Periodic minorants for the fluxonium potential 4φ² − 6 cos φ + 0.6 cos 2φ

A Josephson junction shunted by an inductor, at zero flux, has H = 4n² + V in units of its charging energy, with V = 4φ² − 6 cos φ + 0.6 cos 2φ. Here n = −i d/dφ, and φ runs over the whole line. Bound the two lowest levels, E₀ and E₁.

Bounds, including those on π² and E₁ − E₀, are rounded outwards (lower ones down, upper ones up). Gaps come from the printed numbers.

Replacing the cosines by −6.6 leaves an oscillator of frequency 8, so E₀ ≥ −2.60 and E₁ ≥ 5.40. To do better, take a whole number M, put z = cos(φ/M), and keep the first J of the positive terms in φ² = M²[2(1 − z) + (1/3)(1 − z)² + (4/45)(1 − z)³ + …], for |φ| ≤ πM. Neumann cuts at ±πM only lower the levels, so in each parity the lesser of the inner level and the least V outside is a lower bound. With M = 1, V > 32.6 outside, as π² > 9.8, and J = 1 gives V ≥ 1.2z² − 14z + 7.4 inside. The inner problem's lowest even and odd states ψ have the sign of a factor G, so μₜ = ∫zᵗGψ dφ are moments of a positive measure (Handy and Bessis). Write (H − E)Gh(z) = GR, with primes for d/dz. Then ∫GRψ dφ = 0 is their recursion.
For E₀, with G = 1 and μ₀ = 1:
  R = (4z² − 4)h″ + 4zh′ + (1.2z² − 14z + 7.4 − E)h
  1.2μₜ₊₂ − 14μₜ₊₁ + [0.2(20t² + 37) − E]μₜ − 4t(t − 1)μₜ₋₂ = 0
  μ₂ = (−37 + 5E + 70μ₁)/6
  μ₃ = (−1295 + 175E + 2279μ₁ + 15Eμ₁)/18
  μ₄ = (−76943 + 9940E + 75E² + 134960μ₁ + 2100Eμ₁)/108
At E = −0.722,
  h = z⁴ + 7z³ + 25.6z² + 43.04z + 25.3
  h′ = 4z³ + 21z² + 51.2z + 43.04
  h″ = 12z² + 42z + 51.2
  R = 1.2z⁶ − 5.6z⁵ + 4.842z⁴ + 2.102z³ − 2.6768z² − 0.46912z + 0.6866
R is positive for −1 < z < 1. As h > 0 too, the local energy E + R/h exceeds E, and E₀ > −0.722 (Barta).
For E₁, with G = sin(φ/2) and μ₀ = 1:
  R = (4z² − 4)h″ + (8z + 4)h′ + (1.2z² − 14z + 8.4 − E)h
  1.2μₜ₊₂ − 14μₜ₊₁ + [0.4(10t² + 10t + 21) − E]μₜ + 4tμₜ₋₁ − 4t(t − 1)μₜ₋₂ = 0
  μ₂ = (−42 + 5E + 70μ₁)/6
  μ₃ = (−1530 + 175E + 2204μ₁ + 15Eμ₁)/18
  μ₄ = (−85968 + 9190E + 75E² + 119540μ₁ + 2100Eμ₁)/108
At E = 8.243,
  h = z⁴ + 9z³ + 38.3z² + 74.7z + 50.02
  h′ = 4z³ + 27z² + 76.6z + 74.7
  h″ = 12z² + 54z + 76.6
  R = 1.2z⁶ − 3.2z⁵ + 0.117z⁴ + 2.853z³ − 0.5629z² − 0.5521z + 0.25314
R is positive for −1 < z < 1, with minimum 0.073 at z ≈ −0.648. Also h > 0, so E₁ > 8.243.

The table has the best bounds found for other M and J too, each with an exactly checked h. Diagonalization guides the choice of M, E and the highest moment, and the times leave out the lower orders run first. The gap is from E₀'s lower bound to its best upper bound, which is given below, relative to E₁ − E₀ ≈ 9.73.

M | J | highest moment in either parity | E₀ ≥ | E₁ ≥ | gap | seconds
1 | 1 | 8 | −0.72 | 8.247 | 0.018 | 0.2
1 | 2 | 8 | −0.584 | 8.89 | 0.0040 | 0.1
2 | 1 | 12 | −0.588 | 8.96 | 0.0045 | 0.2
2 | 3 | 16 | −0.54495 | 9.1805 | 3.1×10⁻⁵ | 0.3
3 | 4 | 24 | −0.5446548 | 9.183217 | 2.3×10⁻⁷ | 0.7
4 | 8 | 32 | −0.5446576 | 9.183240664 | 5.1×10⁻⁷ | 1

For M = 2 and J = 3 the potential is (216z⁴ − 64z³ − 324z² − 2112z + 2041)/45. Moments up to z⁴, z⁸, z¹² and z¹⁶ give E₀ ≥ −5.5, −0.71, −0.54546 and −0.54495.

From above, a Gaussian of variance v, and φ times it, have the energies
  1/v + 4v − 6 exp(−0.5v) + 0.6 exp(−2v)
  3/v + 12v − 6(1 − v) exp(−0.5v) + 0.6(1 − 4v) exp(−2v)

oscillator states of each parity | v | E₀ ≤ | E₁ ≤
1 | 0.5 | −0.452 | 9.45
4 | 0.5 | −0.5446495 | 9.1832472
12 | 0.5 | −0.5446526 | 9.183240695
45 | 0.2 | −0.5446526 | 9.183240696

So the best bounds put the transition energy E₁ − E₀ in [9.72789326, 9.72789550].